5-state Potts model on the honeycomb lattice, with J₁, J₂ and J₃

The infinite honeycomb lattice consists of the integer points (x, y) with x − y not divisible by 3, with metric R² = x² + xy + y². Each site has one of 5 colours s, and H = Σ J δ(sᵢ, sⱼ), counting each pair once, with couplings labelled by symmetry class.

class | R² | example | pairs per site
1 | 1 | (1,0) to (0,1) | 3/2
2 | 3 | (2,0) to (0,1) | 3
3 | 4 | (−1,0) to (1,0) | 3/2

Bound the ground-state energy per site, E₀, for (J₁, J₂, J₃) = (−10, 5, −1), (−6, 5, −4), (−3, 1, 3) and (−4, 3, 3).

With spatial averages P = ⟨δ(sᵢ, sⱼ)⟩, the energy per site is E = (3/2)J₁P₁ + 3J₂P₂ + (3/2)J₃P₃. An inequality that holds in every state of a small cluster can be averaged over all the cluster's symmetry images. That makes it a linear constraint on these moments in any configuration, periodic or not. Below, a, b, c, … are the values on a cluster's sites, in order, and brackets give the classes of their pairs. Each step adds a constraint that the last optimum violates, and minimizes E again. The steps were picked from a wider search, with the final certificate known.

For (−10, 5, −1), E = −15P₁ + 15P₂ − (3/2)P₃. Term by term, E ≥ −33/2 at the moments (P₁, P₂, P₃) = (1, 0, 1).
On the triangle a (1,0), b (2,0), c (0,1) [ab, ac in class 1; bc in 2], weights −1, 1, 1 give ⟨Σ N²⟩ = 3 − 4P₁ + 2P₂ ≥ 1, or L₁ = 1 − 2P₁ + P₂ ≥ 0. Here N is the total weight of the sites of one colour, and 5 integers with a given sum have the least Σ N² when as equal as possible. It was −1 at the last optimum; now linear programming gives E ≥ −9 at (1/2, 0, 1).
On the right triangle a (−1,0), b (1,0), c (0,1) [bc in 1; ac in 2; ab in 3], weights 1, −1, 1 give ⟨Σ N²⟩ = 3 − 2P₁ + 2P₂ − 2P₃ ≥ 1, or L₂ = 1 − P₁ + P₂ − P₃ ≥ 0. It was −1/2; now E ≥ −33/4 at (1/2, 0, 1/2).
On the centred triangle a (1,−1), b (1,0), c (2,0), d (0,1) [ab, bc, bd in 1; ac, ad, cd in 2], weights 1, −1, 1, 1 give ⟨Σ N²⟩ = 4 − 6P₁ + 6P₂ ≥ 1+1, or L₃ = 1 − 3P₁ + 3P₂ ≥ 0. It was −1/2; now E ≥ −6 at (2/3, 1/3, 2/3).
On a (1,0), b (2,0), c (0,1), d (2,1), e (0,2) [ab, ac, bd, ce in 1; ad, ae, bc, de in 2; be, cd in 3], weights 1, −1, −1, 1, 1 give ⟨Σ N²⟩ = 5 − 8P₁ + 8P₂ − 4P₃ ≥ 1, or L₄ = 1 − 2P₁ + 2P₂ − P₃ ≥ 0. It was −1/3; now E ≥ −11/2 at (2/3, 1/3, 1/3).
The certificate is E + 11/2 = 4L₃ + (3/2)L₄, in which no term is negative. From above, a search of periodic cells suggests colour 1 where x ≡ 0 mod 3; colour 2 for 1; otherwise colour 3 (6-site √3×√3 cell). Per cell 3 of 9, 0 of 18 and 3 of 9 pairs are alike, and the moments are (1/3, 0, 1/3), so E₀ = −11/2.
Relative to the ordering energy (a uniformly random configuration’s energy minus this one’s), −3/10 + 11/2 = 26/5, the gap went 212%, 67%, 53%, 9.6%, 0, and dropping one constraint reopens it to 38% (L₃) or 9.6% (L₄). The simpler choice of colour 1 where x − y ≡ 1, 2 mod 6; otherwise colour 2 (4-site cell) has moments (2/3, 1/3, 0), so the certificate's nonzero term is L₄ = 1/3, and it lies (3/2)·(1/3) = 1/2 above the lower bound.

For (−6, 5, −4), E = −9P₁ + 15P₂ − 6P₃. With L₁ to L₄, E ≥ −6 at (0, 0, 1).
The certificate is E + 6 = (9/2)L₄ + 6P₂ + (3/2)(1 − P₃). Take colour 1 at (0,1), (2,1); colour 2 at (2,0), (0,2); colour 3 at (3,1), (1,3); otherwise colour 4, with periods (2,2), (−2,4) (8-site 2×2 cell). Per cell 0 of 12, 0 of 24 and 12 of 12 pairs are alike, which matches the optimum, so E₀ = −6.
Relative to the ordering energy, 6, dropping one constraint reopens the gap to 17% (L₄). For general couplings the multipliers are −3J₁/4 on L₄, (3J₁ + 6J₂)/2 on P₂ and (3J₁ − 6J₃)/4 on (1 − P₃). Varying J₃ alone, the proof holds for J₃ ≤ −3. Above −3 the structure is beaten by colour 1 where x ≡ 0 mod 3; colour 2 for 1; otherwise colour 3 (6-site √3×√3 cell), with moments (1/3, 0, 1/3).

For (−3, 1, 3), E = −(9/2)P₁ + 3P₂ + (9/2)P₃. With L₁ to L₄, E ≥ −2 at (2/3, 1/3, 0).
The certificate is E + 2 = (3/2)L₁ + (1/2)L₃ + (9/2)P₃. Take colour 1 where x − y ≡ 1, 2 mod 6; otherwise colour 2 (4-site cell). Per cell 4 of 6, 4 of 12 and 0 of 6 pairs are alike, which matches the optimum, so E₀ = −2.
Relative to the ordering energy, 3/5 + 2 = 13/5, dropping one constraint reopens the gap to 19% (L₁) or 9.6% (L₃). For general couplings the multipliers are (−3J₁ − 6J₂)/2 on L₁, (J₁ + 4J₂)/2 on L₃ and 3J₃/2 on P₃. Varying J₂ alone, the proof holds for 3/4 ≤ J₂ ≤ 3/2. Above 3/2 the structure is beaten by colour 1 at (0,1), (0,2); colour 2 at (1,0), (3,1); colour 3 at (2,0), (1,3); otherwise colour 4, with periods (2,2), (−2,4) (8-site 2×2 cell), with moments (1/3, 0, 0).

For (−4, 3, 3), E = −6P₁ + 9P₂ + (9/2)P₃. With L₁ to L₄, E ≥ −2 at (1/3, 0, 0).
The certificate is E + 2 = 2L₃ + 3P₂ + (9/2)P₃. Take colour 1 at (0,1), (0,2); colour 2 at (1,0), (3,1); colour 3 at (2,0), (1,3); otherwise colour 4, with periods (2,2), (−2,4) (8-site 2×2 cell). Per cell 4 of 12, 0 of 24 and 0 of 12 pairs are alike, which matches the optimum, so E₀ = −2.
Relative to the ordering energy, 3/2 + 2 = 7/2, dropping one constraint reopens the gap to 29% (L₃). As P₁ = 1/3 − (1/3)L₃ + P₂, any configuration within ε of E₀ has 1/3 − (1/6)ε ≤ P₁ ≤ 1/3 + (1/3)ε.

The searches whose results were kept took under 0.01 s, with candidate clusters and inequalities already listed.